Bounding an observable with 2-RDM conditions: 4 electrons in 5 orbitals of borirene with its B–H4 bond stretched to 2.00 Å

Borirene (C₂H₃B, SMILES B1C=C1, with its heavy atoms numbered from the left), with its B–H4 bond stretched from 1.15 to 2.00 Å. Bond lengths in Å: B–C2, B–C3 1.48; C2–C3 1.35. We keep 4 electrons in 5 atom-centred combinations of RHF/cc-pVDZ orbitals, and freeze the other 16. They are 1 = p(B), 2 = p(C2), 3 = p(C3), 4 = sp(B→H4), 5 = s(H4).

H = Σ h_pq E_pq + ½ Σ (pq|rs)(E_pq E_rs − δ_qr E_ps), where E_pq = a_p†a_q + b_p†b_q, and a and b annihilate up and down electrons. Our bounds are for this finite model, defined by these rounded integrals, with h_pq = h_qp, (pq|rs) = (qp|rs) = (rs|pq) and all others zero. All energies are in millihartree.
h11 = −1127, h22 = −1063, h33 = −1063, h44 = −1257, h55 = −1110, h12 = −99, h13 = −99, h23 = −140, h45 = −116
(11|11) = 508, (11|22) = 297, (11|33) = 297, (11|44) = 463, (11|55) = 247, (22|22) = 632, (22|33) = 334, (22|44) = 251, (22|55) = 157, (33|33) = 632, (33|44) = 251, (33|55) = 157, (44|44) = 577, (44|55) = 329, (55|55) = 667
(12|12) = 4, (13|13) = 4, (14|14) = 57, (15|15) = 1, (23|23) = 5, (24|24) = 2, (34|34) = 2, (45|45) = 8
(11|12) = −1, (11|13) = −1, (11|23) = 4, (11|45) = −16, (22|12) = −5, (22|13) = 6, (22|23) = −5, (22|45) = −9, (33|12) = 6, (33|13) = −5, (33|23) = −5, (33|45) = −9, (44|12) = −9, (44|13) = −9, (44|23) = 2, (44|45) = −12, (55|12) = −5, (55|13) = −5, (55|23) = 1, (55|45) = −11
(12|13) = 1, (12|23) = 1, (13|23) = 1, (14|24) = −7, (14|34) = −7, (24|34) = 1

We want two-sided bounds on A = S3·S4, the spin correlation of p(C3) and sp(B→H4), in the lowest singlet. Which conditions matter for it? The variational 2-RDM (two-electron reduced density matrix) lower bound, or bootstrap, is a semidefinite program. Its unknowns are the one- and two-body moments (expectation values), and it minimizes ⟨H⟩ under conditions that the true state meets. The moments that it finds, the minimizer, need not be those of any state. They can be taken real, and averaged over spin rotations and the changes of orbitals' signs that leave H unchanged. We start with the sum rules ⟨N⟩ = 4, ⟨E_pq N⟩ = 4⟨E_pq⟩ and ⟨S²⟩ = 0, and with ⟨O†O⟩ ≥ 0 for every O that removes two electrons (the P condition), adds two (Q) or moves one (G). To bound A, we minimize ⟨A⟩ or ⟨−A⟩ instead, with the ceiling ⟨H⟩ ≤ −3504.78, which is just above the energy of the trial state. At each step we try further conditions, going on to larger ones, up to a limit, if none gains much. We shortlist them by their results, and from that list keep the cheapest that narrows the range at least half as much as the best. Tables also give the gain in the energy bound.

For orbital 1, say, α1 = a1†a1, β1 = b1†b1, α1′ = 1 − α1, n1 = E11, q1 = n1 − 1, S1 is its spin, and s1 and d1 project on single and double occupation. A configuration lists the number of electrons in each orbital. We compare with a trial state, here the lowest singlet eigenvector, at −3504.788. Its main configurations, with their weights rounded down, are 01111 31.4%, 11011 12.0%, 10111 12.0%, 02011 7.3%, 00211 7.3%, 01102 6.2%. Numbers are computed in floating point unless they are called proved. Proved bounds are rounded outwards. Unproved energies and gains can be off by 1 in their last digit, as we round them so that they add up. Working uses the printed numbers, an expectation value given without working uses the unrounded moments, and a 0 may be a small number rounded.

The trial state has ⟨A⟩ = −0.0060. Adding λA to H, made Hermitian, would change its energy by λ⟨A⟩ − ½χλ² to second order, with χ = 0.385 per hartree. So actual states with a small extra energy g can shift ⟨A⟩ by about √(2χg). P, Q and G bound the energy by −3506.145, which is g = 1.365 below the ceiling, and that suggests a range of ±0.0324. Diagonalizing H + λA for all λ shows that actual singlet states within that g shift it by −0.0339 and +0.0309 at most.

Step 1. The range is −0.0561 to 0.0412, a width of 0.0973. We always look at the end that is further from the trial state's value. Here that is the lower end, the minimizer of ⟨A⟩. We show a few of the moments, rounded, in units of 10⁻⁴. We mostly pick ones that differ a lot from the trial state's, or that A or a test below depends on.
moment | meaning | trial state | minimizer
q5 | excess electrons in s(H4) | 320 | 271
s3 | p(C3) singly occupied | 6054 | 6152
s5 | s(H4) singly occupied | 7170 | 7228
S3·S4 | spin correlation of p(C3) and sp(B→H4) | −60 | −561
S3·S5 | spin correlation of p(C3) and s(H4) | 56 | 497
E14² | a pair from sp(B→H4) to p(B) | −119 | −279
E32E54 | electrons from p(C2) to p(C3) and from sp(B→H4) to s(H4) | 6871 | 7053
Against the trial state, the minimizer changes the terms of H that move no electrons by −5.35. Among the others, it saves most on moving a pair from sp(B→H4) to p(B) (−0.91).

To find the numbered tests, we scan thousands of simple inequalities at the minimizer, and pick a few that it breaks, favouring short ones with a large estimated gain.

(1) X = −q4 − q5, or 2 less the electrons in sp(B→H4) and s(H4), takes integer values, so X² ≥ X.
⟨X⟩ = ⟨−q4 − q5⟩ = −(−352) − 271 = 81
⟨X²⟩ = ⟨2 − s4 − s5 + 2 q4q5⟩ = 20000 − 7184 − 7228 + 2(−2772) = 44
⟨½X(X − 1)⟩ = ½(44) − ½(81) = −18.5, which is impossible. The trial state gives 4.

Erdahl's T2 condition is ⟨O†O + OO†⟩ ≥ 0 for any sum O of products of a creator followed by two annihilators. The three-body terms cancel.
(2) This tests the amplitude for moving two electrons from p(C2) and sp(B→H4) to p(C3) and s(H4) with the T2 operators u = b4†a4a5, v = b3†a3a5 and w = b3†a2a4, writing (u,v) for ⟨u†v + vu†⟩.
(u,u) = ⟨α4β4′α5 + α4′β4α5′⟩ = ⟨½ s4 + ⅔ S4·S5⟩ = ½(7184) + ⅔(−5352) = 24
(v,v) = ⟨α3β3′α5 + α3′β3α5′⟩ = ⟨½ s3 + ⅔ S3·S5⟩ = ½(6152) + ⅔(497) ≈ 3407
(w,w) = ⟨α2β3′α4 + α2′β3α4′⟩ = ⟨¼ − ¼ q2q3 + ¼ q2q4 − ¼ q3q4 + ⅓ S2·S3 + ⅓ S2·S4 + ⅓ S3·S4⟩ = 2500 − ¼(−1802) + ¼(238) − ¼(156) + ⅓(−3239) + ⅓(343) + ⅓(−561) ≈ 1819
(u,v) = ⟨−a3†b4†b3a4⟩ = ⟨⅔ S3·S4⟩ = ⅔(−561) = −374
(u,w) = ⟨a5†b3†b4a2⟩ = ⟨⅙ E32E54 + ⅓ E52E34⟩ = ⅙(7053) + ⅓(−3890) ≈ −121
(v,w) = ⟨a3†a5†a4a2⟩ = ⟨⅙ E32E54 − ⅙ E52E34⟩ = ⅙(7053) − ⅙(−3890) ≈ 1824
For O = 13u + 2v − w, (O,O) = 169(24) + 4(3407) + 1819 + 52(−374) − 26(−121) − 4(1824) = −4095, which is impossible. The trial state gives 5906.

(3) An odd number of electrons in p(B) and p(C2) leaves a net spin. With Y = n1 + q2 + 2 q3 and T = S1 + S2, Y + 2Tz is odd, so its square is at least 1, and averaging over rotations gives 3Y² + 4T² ≥ 3.
⟨Y²⟩ = ⟨5 + n1 + 2 d1 − s2 − 4 s3 + 2 n1q2 + 4 n1q3 + 4 q2q3⟩ = 50000 + 3892 + 2(202) − 6099 − 4(6152) + 2(−2113) + 4(−2084) + 4(−1802) = 3819
⟨T²⟩ = ⟨¾ s1 + ¾ s2 + 2 S1·S2⟩ = ¾(3488) + ¾(6099) + 2(−1300) ≈ 4590
⟨3Y² + 4T² − 3⟩ = 3(3819) + 4(4590) − 30000 = −183, which is impossible. The trial state gives 79.

T1 is like T2, but for products of three annihilators. Braces limit O to some orbitals. Three sets in braces give the orbitals for each of O's three factors. We can ask that a few orbitals have a positive reduced density matrix, with only the electron numbers and spins that the other orbitals can complete. Its higher moments are new unknowns, shared with any other condition on those orbitals. The Brillouin conditions are ⟨[H, E_pq]⟩ = 0, which holds in any eigenstate.
A condition's cost is its number of Lagrange multipliers: one for an equation or inequality, and r(r + 1)/2 for each spin block with r rows, which makes 1000 for P, Q and G.
To search for good orbitals for a type of condition, we estimate the gains of many choices for the end that we look at, solve with up to three of the most promising, and list the best for that end. Other candidates may just take the orbitals of a numbered test. In all we solve with 14 conditions, and list 9.
condition | cost | energy gain | least ⟨A⟩ | greatest ⟨A⟩ | width
(2) alone | 1 | 0.000 | −0.0502 | 0.0412 | 0.0914
(2) with any coefficients | 6 | 0.004 | −0.0499 | 0.0388 | 0.0887
Brillouin conditions | 10 | 0.000 | −0.0561 | 0.0403 | 0.0964
density matrix of {4,5} | 15 | 0.000 | −0.0533 | 0.0396 | 0.0929
T1 on {5}{1,4}{1,4,5} | 22 | 0.265 | −0.0497 | 0.0365 | 0.0862
T2 on {1,2,3}†{4}{5} | 27 | 0.141 | −0.0499 | 0.0319 | 0.0818
(3) for every choice of orbitals | 30 | 0.000 | −0.0542 | 0.0406 | 0.0948
T1 on {1,2,3} | 37 | 0.316 | −0.0451 | 0.0332 | 0.0783
density matrix of {1,2,3} | 91 | 0.334 | −0.0383 | 0.0273 | 0.0656
The Brillouin conditions close 0% of the energy gap, and 1% of the range. We keep T1 on {1,2,3}.

Step 2. We look at the upper end, the minimizer of ⟨−A⟩.
moment | meaning | trial state | minimizer
s2 | p(C2) singly occupied | 6054 | 6101
s5 | s(H4) singly occupied | 7170 | 7194
S3·S4 | spin correlation of p(C3) and sp(B→H4) | −60 | 332
S3·S5 | spin correlation of p(C3) and s(H4) | 56 | −344
E14² | a pair from sp(B→H4) to p(B) | −119 | −242

(4) This tests the amplitude for moving two electrons from sp(B→H4) and s(H4) to p(B) with the T1 operators u = a4a5b5 and v = a1b1a5.
(u,u) = ⟨α4α5β5 + α4′α5′β5′⟩ = ⟨½ − ½ s5 + ½ q4q5⟩ = 5000 − ½(7194) + ½(−2807) = −0.5, which is already impossible
(v,v) = ⟨α1β1α5 + α1′β1′α5′⟩ = ⟨½ − ½ n1 − ½ q5 + d1 + ½ n1q5⟩ = 5000 − ½(3809) − ½(301) + 205 + ½(339) = 3319.5
(u,v) = ⟨−a1†b1†b5a4⟩ = ⟨−½ E14E15⟩ = −½(−402) = 201
For O = 20u − v, (O,O) = 400(−0.5) + 3319.5 − 40(201) = −4920.5, which is impossible. The trial state gives 1078.

(5) An odd number of electrons in p(B) and p(C3) leaves a net spin. With Y = n1 + 2 q2 + q3 and T = S1 + S3, Y + 2Tz is odd, so 3Y² + 4T² ≥ 3.
⟨Y²⟩ = ⟨5 + n1 + 2 d1 − 4 s2 − s3 + 4 n1q2 + 2 n1q3 + 4 q2q3⟩ = 50000 + 3809 + 2(205) − 4(6101) − 6069 + 4(−2077) + 2(−2108) + 4(−1835) = 3882
⟨T²⟩ = ⟨¾ s1 + ¾ s3 + 2 S1·S3⟩ = ¾(3399) + ¾(6069) + 2(−1264) = 4573
⟨3Y² + 4T² − 3⟩ = 3(3882) + 4(4573) − 30000 = −62, which is impossible. The trial state gives 79.

T2′ extends T2 by letting each of its two squares add its own single annihilators, on any of the same orbitals, to O. The stability condition is ⟨[O†, [H, O]]⟩ ≥ 0 for every combination O of the E_pq, which keeps N and S and so can't lower the energy.
We solve with 10 conditions, and list 8.
condition | cost | energy gain | least ⟨A⟩ | greatest ⟨A⟩ | width
(4) alone | 1 | 0.129 | −0.0396 | 0.0276 | 0.0672
(5) alone | 1 | 0.000 | −0.0451 | 0.0320 | 0.0771
Brillouin conditions | 10 | 0.000 | −0.0451 | 0.0327 | 0.0778
(5) for every choice of orbitals | 30 | 0.000 | −0.0434 | 0.0319 | 0.0753
T2 on {1,2,3}†{4}{4,5} | 51 | 0.010 | −0.0385 | 0.0211 | 0.0596
T1 on {5}{3,4,5}{1,2,4,5} | 135 | 0.070 | −0.0397 | 0.0226 | 0.0623
T2′ on {2,3}†{4,5}{4,5} | 139 | 0.003 | −0.0407 | 0.0238 | 0.0645
stability condition | 325 | 0.000 | −0.0451 | 0.0332 | 0.0783
We keep (4) alone.

Step 3. We look at the upper end, the minimizer of ⟨−A⟩.
moment | meaning | trial state | minimizer
S2·S5 | spin correlation of p(C2) and s(H4) | 56 | 334
S3·S4 | spin correlation of p(C3) and sp(B→H4) | −60 | 276
S3·S5 | spin correlation of p(C3) and s(H4) | 56 | −281
E14² | a pair from sp(B→H4) to p(B) | −119 | −206
E42E52 | electrons from p(C2) to sp(B→H4) and from p(C2) to s(H4) | −10 | 186

(6) This tests the amplitude for moving two electrons from sp(B→H4) and s(H4) to p(B) with the T1 operators u = a4a5b5, v = a1b1a5 and w = a2b2a5.
(u,u) = ⟨α4α5β5 + α4′α5′β5′⟩ = ⟨½ − ½ s5 + ½ q4q5⟩ = 5000 − ½(7183) + ½(−2809) = 4
(v,v) = ⟨α1β1α5 + α1′β1′α5′⟩ = ⟨½ − ½ n1 − ½ q5 + d1 + ½ n1q5⟩ = 5000 − ½(3805) − ½(307) + 210 + ½(328) = 3318
(w,w) = ⟨α2β2α5 + α2′β2′α5′⟩ = ⟨½ − ½ s2 + ½ q2q5⟩ = 5000 − ½(6095) + ½(−154) = 1875.5
(u,v) = ⟨−a1†b1†b5a4⟩ = ⟨−½ E14E15⟩ = −½(−250) = 125
(u,w) = ⟨−a4†b5†b2a2⟩ = ⟨−½ E42E52⟩ = −½(186) = −93
(v,w) = ⟨a1†b1†b2a2⟩ = ⟨½ E12²⟩ = ½(899) = 449.5
For O = 20u − v + w, (O,O) = 400(4) + 3318 + 1875.5 − 40(125) + 40(−93) − 2(449.5) = −2825.5, which is impossible. The trial state gives 2264.

(7) This tests the spins and occupations of p(C2), sp(B→H4) and s(H4) with the T2 operators u = E25a4 and v = E24a5.
(u,u) = ⟨½ − ½ q2q4 − ½ q2q5 + ½ q4q5 − 2 S2·S5⟩ = 2925
(v,v) = ⟨½ − ½ q2q4 − ½ q2q5 + ½ q4q5 − 2 S2·S4⟩ = 4279
(u,v) = ⟨−¼ + ¼ q2q4 + ¼ q2q5 − ¼ q4q5 + S2·S4 + S2·S5 − S4·S5⟩ = 3573
For O = 6u − 5v, (O,O) = 36(2925) + 25(4279) − 60(3573) = −2105, which is impossible. The trial state gives 3579.

We solve with 13 conditions, and list 9.
condition | cost | energy gain | least ⟨A⟩ | greatest ⟨A⟩ | width
T2 on {2}†{4}{5} | 4 | 0.000 | −0.0396 | 0.0255 | 0.0651
(6) with any coefficients | 6 | 0.023 | −0.0393 | 0.0255 | 0.0648
Brillouin conditions | 10 | 0.000 | −0.0395 | 0.0274 | 0.0669
T1 on {5}{1,2,4}{1,2,5} | 72 | 0.097 | −0.0384 | 0.0221 | 0.0605
density matrix of {1,4,5} | 91 | 0.572 | −0.0299 | 0.0152 | 0.0451
density matrix of {2,4,5} | 91 | 0.022 | −0.0390 | 0.0165 | 0.0555
T2 on {4,5}†{2,3}{4,5} | 172 | 0.092 | −0.0366 | 0.0180 | 0.0546
T1 on {5}{1,2,4}{1,2,3,5} | 174 | 0.150 | −0.0358 | 0.0182 | 0.0540
density matrices of {2,4,5} and {3,4,5} | 182 | 0.041 | −0.0335 | 0.0164 | 0.0499
We keep the density matrix of {1,4,5}.

Step 4. We look at the lower end, the minimizer of ⟨A⟩.
moment | meaning | trial state | minimizer
S2·S5 | spin correlation of p(C2) and s(H4) | 56 | −123
S3·S4 | spin correlation of p(C3) and sp(B→H4) | −60 | −299
S3·S5 | spin correlation of p(C3) and s(H4) | 56 | 279
E13 | an electron from p(C3) to p(B) | 5401 | 5400
E14² | a pair from sp(B→H4) to p(B) | −119 | −158

Doublet or quartet limits O to that spin.
We solve with 14 conditions, and list 6.
condition | cost | energy gain | least ⟨A⟩ | greatest ⟨A⟩ | width
Brillouin conditions | 10 | 0.000 | −0.0298 | 0.0149 | 0.0447
T1 on {1,2,4} | 37 | 0.000 | −0.0299 | 0.0152 | 0.0451
density matrix of {1,2,3} | 91 | 0.187 | −0.0229 | 0.0102 | 0.0331
T1 on {4,5}{1,3,4}{2,4,5} | 259 | 0.017 | −0.0257 | 0.0124 | 0.0381
quartet T2 on {1,2,3,5} | 300 | 0.080 | −0.0249 | 0.0107 | 0.0356
stability condition | 325 | 0.000 | −0.0299 | 0.0152 | 0.0451
We keep the density matrix of {1,2,3}.

For comparison, we add whole conditions to P, Q and G in place of ours.
condition | cost | energy gap | width | width with the Brillouin conditions too
all of T1 | 875 | 0.374 | 0.0315 | 0.0312
all of T2′ | 10455 | 0.006 | 0.0065 | 0.0065

For the conditions that we kept, the Lagrange multipliers write A and −A as constants plus terms with nonnegative expectation values (sum-of-squares certificates, too long to print). Rounding them and the trial state, checking in exact arithmetic and rounding the result outwards proves −0.0230 ≤ ⟨A⟩ ≤ 0.0103.